Inner projections for two particles in a three-dimensional trap, with Lorentzian repulsion

Two particles in ℝ³ have H = ½(p₁² + p₂² + r₁² + r₂²) + V in oscillator units, with V = 10/(1 + r²) at distance r. E is the lowest level with relative angular momentum 3 (as for polarized fermions) and an unexcited centre of mass.

Bounds are rounded outwards (lower ones down, upper ones up). Gaps come from the printed numbers.

Write the state as f(r) times the free r³ exp(−r²/4). On f, H = 6 + K + V, and means ⟨…⟩ have the weight r⁸ exp(−r²/2). Here Krᵏ = k rᵏ − k(k + 7) rᵏ⁻², so Kr² = −18 + 2r² and Kr³ = −30r + 3r³. Its levels are 0, 2, 4, … ⟨Krᵏ⟩ = 0 and ⟨r⟩ = μ = (128/35)√(2/π) ≈ 2.917978 give ⟨r²⟩ = 9, ⟨r³⟩ = 10μ, ⟨r⁴⟩ = 99, ⟨r⁵⟩ = 120μ, ⟨r⁶⟩ = 1287, ⟨r⁷⟩ = 1680μ and ⟨r⁸⟩ = 19305.

Schwarz's inequality gives V ≥ |g⟩⟨g|/⟨g²/V⟩ for any g. Choosing g = (K − ε)f makes this weaker repulsion solvable: it lifts as many of K's levels above ε as the quadratic form G = ⟨fg⟩ + ⟨g²/V⟩ has negative directions. Try f = 1, with Kf = 0 and 1/V = (1 + r²)/10:
⟨(1 + r²)f²⟩ = ⟨1 + r²⟩ = 1 + 9 = 10.
So G = ε² − ε, negative from 0 to 1.000. Hence E − 6 ≥ 1.000.

At ε = 1.086, one level must be lifted:
f = 1 + 0.22r² − 0.019r³
g = −5.046 + 0.57r + 0.20108r² − 0.036366r³
⟨fg⟩ ≈ −6.11115
⟨g²/V⟩ ≈ 6.10781.
G ≈ −0.00334 < 0, so E − 6 ≥ 1.086. Bazley's projection on 1, 2, 4, 8 and 16 of K's eigenfunctions gives 1.000, 1.0781, 1.08682, 1.087437 and 1.08745975.

Building f from the first n of 1, r², r³, …, with Rayleigh–Ritz in the same, encloses E − 6. Gaps are relative to V's shift of this level, about 1.09.
n | lower | upper | gap | time
2 | 1.078 | 1.092 | 1.3% | 8 ms
3 | 1.0865 | 1.0877 | 0.11% | 40 ms
4 | 1.08736 | 1.08748 | 0.011% | 10 ms
6 | 1.08745946 | 1.08746015 | 6.3×10⁻⁵% | 20 ms
8 | 1.087460078 | 1.087460099 | 1.9×10⁻⁶% | 40 ms
So 7.087460078 ≤ E ≤ 7.087460099.